Exactly solvable pieces for the spin-1/2 Heisenberg model on the maple-leaf lattice with centred hexagons, J = (1, 1/2, 1, 1/3)

Spins 1/2 sit on the infinite maple-leaf lattice with centred hexagons. Its 2D cell has seven sites (A1 to A6, B), and A5(0,−1) is A5 shifted by (0,−1) cells. Each cell's 21 bonds form four symmetry classes:
class 1, J₁ = 1: A1–A3, A1–A4, A2–A5(0,−1), A2–A6(0,−1), A3–A4, A5–A6 (making triangles)
class 2, J₂ = 1/2: A1–A2, A3–A6, A4–A5(1,0) (making dimers)
class 3, J₃ = 1: A1–A5(1,0), A1–A6(0,−1), A2–A3, A2–A4(−1,−1), A3–A5, A4–A6 (making hexagons)
class 4, J₄ = 1/3: A1–B(1,0), A2–B, A3–B, A4–B(1,1), A5–B, A6–B(1,1) (spokes, making six-arm stars)
H = Σ J Sᵢ·Sⱼ counts each bond once, with ħ = 1. Bound the ground-state energy per site, e.

Decimal bounds are rounded outwards (lower ones down, upper ones up). Gaps and percentages come from the printed numbers.

Let cₖ be the mean of ⟨S·S⟩ over class k. The classes have 6/7, 3/7, 6/7 and 6/7 bonds per site, so e = (6/7)c₁ + (3/14)c₂ + (6/7)c₃ + (2/7)c₄. An operator inequality on a small piece, averaged over its symmetry copies, constrains c₁, c₂, c₃ and c₄ in any state. Minimizing e under such constraints gives a lower bound. A piece's sites are numbered as listed, and a sum of spins shares its letter with its quantum number.

Single bonds allow −3/4 ≤ c₁, c₂, c₃, c₄ ≤ 1/4, so e ≥ −93/56, with the optimum c = (−3/4, −3/4, −3/4, −3/4).

Stars.
(a) On the five-arm star {A1, A2, A3, A4, A5(1,0), A6(0,−1)}, K = S₂+…+S₆ and T = S₁+K give S₁·K = (1/2)T(T+1) − (1/2)K(K+1) − 3/8, with minimum −7/4 at (K, T) = (5/2, 2) (next −5/4 at (3/2, 1), then −3/4 at (1/2, 0)). Its bonds 1–3, 1–4 (class 1), 1–2 (class 2) and 1–5, 1–6 (class 3) give 2c₁ + c₂ + 2c₃ ≥ −7/4, which the last optimum's −15/4 violates.
(b) The five-arm star {A1, A3, A4, A5(1,0), A6(0,−1), B(1,0)} has the levels of (a). Its bonds 1–2, 1–3 (class 1), 1–4, 1–5 (class 3) and 1–6 (class 4) give 2c₁ + 2c₃ + c₄ ≥ −7/4, which the last optimum's −15/4 violates.
(c) On the six-arm star {A1, A2, A3, A4, A5(1,0), A6(0,−1), B(1,0)}, K = S₂+…+S₇ and T = S₁+K give S₁·K = (1/2)T(T+1) − (1/2)K(K+1) − 3/8, with minimum −2 at (K, T) = (3, 5/2) (next −3/2 at (2, 3/2), then −1 at (1, 1/2)). Its bonds 1–3, 1–4 (class 1), 1–2 (class 2), 1–5, 1–6 (class 3) and 1–7 (class 4) give 2c₁ + c₂ + 2c₃ + c₄ ≥ −2, which the last optimum's −9/2 violates.
By (a), (b) and (c), e = (1/7)(2c₁ + c₂ + 2c₃) + (3/14)(2c₁ + 2c₃ + c₄) + (1/14)(2c₁ + c₂ + 2c₃ + c₄) ≥ −1/4 − 3/8 − 1/7 = −43/56, now at c = (−1/4, −1/4, −1/2, −1/4).

Simplices.
(d) On the triangle {A1, A6(0,−1), B(1,0)}, T = S₁+S₂+S₃ gives S₁·S₂ + S₁·S₃ + S₂·S₃ = (1/2)T(T+1) − 9/8, with minimum −3/4 at T = 1/2 (next 3/4 at 3/2). Its bonds 1–2 (class 3) and 1–3, 2–3 (class 4) give c₃ + 2c₄ ≥ −3/4, which the last optimum's −1 violates.
(e) The triangle {A1, A2, A3} has the levels of (d). Its bonds 1–3 (class 1), 1–2 (class 2) and 2–3 (class 3) give c₁ + c₂ + c₃ ≥ −3/4, which the last optimum's −1 violates.
(f) The triangle {A1, A3, A4} has the levels of (d). Its three bonds of class 1 give 3c₁ ≥ −3/4, which the last optimum's −3/4 just meets.
The new optimum also rests on a piece of an earlier kind.
(g) On the four-arm star {A1, A3, A4, A5(1,0), A6(0,−1)}, K = S₂+S₃+S₄+S₅ and T = S₁+K give S₁·K = (1/2)T(T+1) − (1/2)K(K+1) − 3/8, with minimum −3/2 at (K, T) = (2, 3/2) (next −1 at (1, 1/2), then 0 at (0, 1/2)). Its bonds 1–2, 1–3 (class 1) and 1–4, 1–5 (class 3) give 2c₁ + 2c₃ ≥ −3/2, which the last optimum's −3/2 just meets.
By (g), (d), (e) and (f), e = (1/4)(2c₁ + 2c₃) + (1/7)(c₃ + 2c₄) + (3/14)(c₁ + c₂ + c₃) + (1/21)(3c₁) ≥ −3/8 − 3/28 − 9/56 − 1/28 = −19/28, now at c = (−1/4, 0, −1/2, −1/8).

Complete multipartite pieces gain nothing, as c = (−1/4, 0, −1/2, −1/8) still satisfies all 4 inequalities kept for these pieces, which aren't listed here.

Pieces with weighted inner bonds.
(h) On the bow tie {A1, A4, A5(1,0), A6(0,−1), B(1,0)}, K = S₂+S₃, L = S₄+S₅, M = K+L and T = S₁+M give 2S₁·M + S₄·S₅ + S₂·S₃ = T(T+1) − M(M+1) + (1/2)L(L+1) + (1/2)K(K+1) − 9/4, with minimum −5/2 at (K, L, M, T) = (0, 1, 1, 1/2) and (1, 1, 2, 3/2) (next −3/2 at (0, 0, 0, 1/2) and (1, 1, 1, 1/2)), up to swapping like groups of sites. Its bonds 1–2 (class 1), 2–3 (class 2), 1–3, 1–4 (class 3) and 1–5, 4–5 (class 4), counted with their weights, give 2c₁ + c₂ + 4c₃ + 3c₄ ≥ −5/2, which the last optimum's −23/8 violates.
(i) On the 5-site piece {A1, A6(0,−1), A4, A3, A5(1,0)}, K = S₄+S₅, L = S₃+K, M = S₂+L and T = S₁+M give 3S₁·M + S₃·K = (3/2)T(T+1) − (3/2)M(M+1) + (1/2)L(L+1) − (1/2)K(K+1) − 3/2, with minimum −4 at (K, L, M, T) = (1, 1/2, 1, 1/2) and (1, 3/2, 2, 3/2) (next −3 at (0, 1/2, 1, 1/2)). Its bonds 1–3, 1–4, 3–4 (class 1), 3–5 (class 2) and 1–2, 1–5 (class 3), counted with their weights, give 7c₁ + c₂ + 6c₃ ≥ −4, which the last optimum's −19/4 violates.
(j) The 5-site piece {A1, A5(1,0), A2, A3, A6(0,−1)} has the levels of (i). Its bonds 1–4, 3–5 (class 1), 1–3 (class 2) and 1–2, 1–5, 3–4 (class 3), counted with their weights, give 4c₁ + 3c₂ + 7c₃ ≥ −4, which the last optimum's −9/2 violates.
(k) On the three-triangle windmill {A1, A2, A6(0,−1), A3, A4, A5(1,0), B(1,0)}, K = S₂+S₃, L = S₄+S₅, M = S₆+S₇, N = K+L+M and T = S₁+N give 2S₁·N + S₆·S₇ + S₄·S₅ + S₂·S₃ = T(T+1) − N(N+1) + (1/2)M(M+1) + (1/2)L(L+1) + (1/2)K(K+1) − 3, with minimum −13/4 at (K, L, M, N, T) = (0, 0, 1, 1, 1/2), (0, 1, 1, 2, 3/2) and (1, 1, 1, 3, 5/2) (next −9/4), up to swapping like groups of sites. Its bonds 1–4, 1–5, 2–3, 4–5 (class 1), 1–2 (class 2), 1–3, 1–6 (class 3) and 1–7, 6–7 (class 4), counted with their weights, give 6c₁ + 2c₂ + 4c₃ + 3c₄ ≥ −13/4, which the last optimum's −31/8 violates.
By (h), (i), (j) and (k), e = (61/966)(2c₁ + c₂ + 4c₃ + 3c₄) + (12/161)(7c₁ + c₂ + 6c₃) + (2/483)(4c₁ + 3c₂ + 7c₃) + (31/966)(6c₁ + 2c₂ + 4c₃ + 3c₄) ≥ −305/1932 − 48/161 − 8/483 − 403/3864 = −743/1288, now at c = (−49/276, −11/276, −125/276, −9/92).

Trial states give upper bounds.
Point the spins in a plane, with A1 at 0°, A2 at 85°, A3 at 240°, A4 at 120°, A5 at 85°, A6 at 325°, B at 345°, and turn them by 120° and 120° per cell along the two axes. Then c₁ = (1/4)cos 120°, c₂ = (1/4)cos 85°, c₃ = (1/4)cos 155° and c₄ = (1/8)cos 100° + (1/8)cos 105°, so e ≤ −0.3121.
Put A3 and A6 down and A1, A2, A4, A5 and B up, reversing with each step along the first axis. Then 4 of 6, 1 of 3, 6 of 6 and 3 of 6 bonds are antiparallel, so c = (−1/12, 1/12, −1/4, 0) and e ≤ −15/56 < −0.2678.
On each antiparallel bond of class 1 or 3, with i up and j down, now apply exp(−2iθ SˣᵢSʸⱼ), and write s = sin θ, u = cos θ. These gates commute, and a partner of spin S shortens a site's mean spin by u^(2S). Summing 2S over a site's partners gives m = 3 (A1, A2, A4, A5), 4 (A3, A6) and 0 (B). With g = uᵐ⁻¹, a gated bond's ⟨S·S⟩ is multiplied by gᵢgⱼ + s(gᵢ + gⱼ), and any other's by u^(2S) for each partner that its ends don't share:
  c₁ = (1/12)u⁴ − (1/6)u⁵ − (1/6)su² − (1/6)su³
  c₂ = (1/12)u² + (1/12)u⁴ − (1/12)u⁶
  c₃ = −(1/12)u⁴ − (1/6)u⁵ − (1/3)su² − (1/6)su³
  c₄ = 0
At s = 0.35, c ≈ (−0.1552, 0.0810, −0.3347, 0) and e ≤ −0.4025.
Or isolate the braced squares {A1, A2(1,1), A4, A5(1,0)} and {A4(0,1), A5(0,1), A3(0,1), A6(0,1)} and the bonds {A2, A3} and {A6, A1(0,1)}, repeated by (1,2) and (1,0), and leave the other two spins unpolarized. Rotation-averaged ground states make all other bonds vanish. On {A1, A2(1,1), A4, A5(1,0)}, K = S₁+S₂, L = S₃+S₄ and T = K+L give K·L + (1/2)S₃·S₄ = (1/2)T(T+1) − (1/4)L(L+1) − (1/2)K(K+1) − 3/8, with minimum −15/8 at (K, L, T) = (1, 1, 0). So e ≤ (−2 × 15/8 − 2 × 3/4)/14 = −3/8 = −0.375.

Each row keeps the pieces above it, except in the last column. Gaps run from the exact fractions above to the −0.4025 of the gated state, relative to its magnitude.
pieces added | inequalities kept for these pieces (the strongest for each left side) | e ≥ | gap | e ≥ from these and single bonds
single bonds | 8 | −1.6608 | 313% | −1.6608
stars | 29 | −0.7679 | 91% | −0.7679
simplices | 3 | −0.6786 | 69% | −0.8036
complete multipartite pieces | 4 | −0.6786 | 69% | −1.1072
pieces with weighted inner bonds | 162 | −0.5769 | 43% | −0.5769
The last column also rests on:
  2c₁ + 2c₃ ≥ −2, from equal weights on the square {A1, A2, A3, A6(0,−1)} (opposite corners first)
  2c₁ + c₂ + c₃ ≥ −2, from equal weights on the square {A1, A3, A2, A4} (opposite corners first)
  c₁ + c₂ + 2c₄ ≥ −2, from equal weights on the square {A1, B, A2, A3} (opposite corners first)
  2c₃ + 2c₄ ≥ −2, from equal weights on the square {A1, A3(1,0), A5(1,0), B(1,0)} (opposite corners first)
  for simplices, e = (1/2)(−c₂) + (1/7)(c₃ + 2c₄) + (5/7)(c₁ + c₂ + c₃) + (1/21)(3c₁) ≥ −1/8 − 3/28 − 15/28 − 1/28 = −45/56
  for complete multipartite pieces, e = (13/56)(2c₁ + 2c₃) + (5/28)(2c₁ + c₂ + c₃) + (1/28)(c₁ + c₂ + 2c₄) + (3/28)(2c₃ + 2c₄) ≥ −13/28 − 5/14 − 1/14 − 3/14 = −31/28
Of the inequalities kept in all rows together, 183 aren't printed above, as no bound in the table needs them.

So −0.5769 ≤ e ≤ −0.4025. The gated state leaves slack 0.9318 in (h), 0.9864 in (i), 1.2793 in (j) and 1.1420 in (k). Multiplied by 61/966, 12/161, 2/483 and 31/966, that is 34%, 42%, 3% and 21% of the gap of 0.1744. With e ≤ −0.4025, single bonds and the lettered inequalities force c₁ ≥ −0.250; c₂ ≥ −0.523; c₃ ≤ −0.021; c₄ ≥ −0.360.

Varying J₄ alone also uses:
  6c₃ + 5c₄ ≥ −13/4, from weights 3 (1–2, 1–3, 1–4) and 1 (2–3, 2–4) on the braced square {A1, B(1,0), A5(1,0), A6(0,−1)}
  5c₁ + 4c₃ ≥ −11/4, from weights 2 (1–2, 1–3, 1–4, 1–5) and 1 (4–5) on the 5-site piece {A1, A5(1,0), A6(0,−1), A3, A4}
  3c₁ + 3c₂ + 4c₃ ≥ −5/2, from weights 2 (1–2, 1–3, 1–4, 1–5) and 1 (2–3, 4–5) on the bow tie {A1, A2, A6(0,−1), A4, A5(1,0)}
  5c₁ + 2c₃ + 3c₄ ≥ −5/2, from weights 2 (1–2, 1–3, 1–4, 1–5) and 1 (2–3, 4–5) on the bow tie {A1, A3, A4, A5(1,0), B(1,0)}
  3c₃ + 12c₄ ≥ −13/4, from weights 2 (1–2, 1–3, 1–4, 1–5, 1–6, 1–7) and 1 (2–3, 4–5, 6–7) on the three-triangle windmill {B, A2, A4(−1,−1), A3, A5, A1(−1,0), A6(−1,−1)}
The bound is then a broken line:
J₄ | optimal c | e ≥
0 to 1/64 | (−3/16, −1/16, −7/16, −1/12) | −123/224 − (1/14)J₄
1/64 to 3/8 | (−49/276, −11/276, −125/276, −9/92) | −101/184 − (27/322)J₄
3/8 to 47/96 | (−25/132, 1/132, −59/132, −5/44) | −335/616 − (15/154)J₄
47/96 to 5/8 | (−51/260, 7/260, −23/52, −31/260) | −1971/3640 − (93/910)J₄
5/8 to 63/40 | (−263/1140, 139/1140, −91/228, −13/76) | −2733/5320 − (39/266)J₄
63/40 to 2 | (−53/220, 29/220, −17/44, −23/132) | −1569/3080 − (23/154)J₄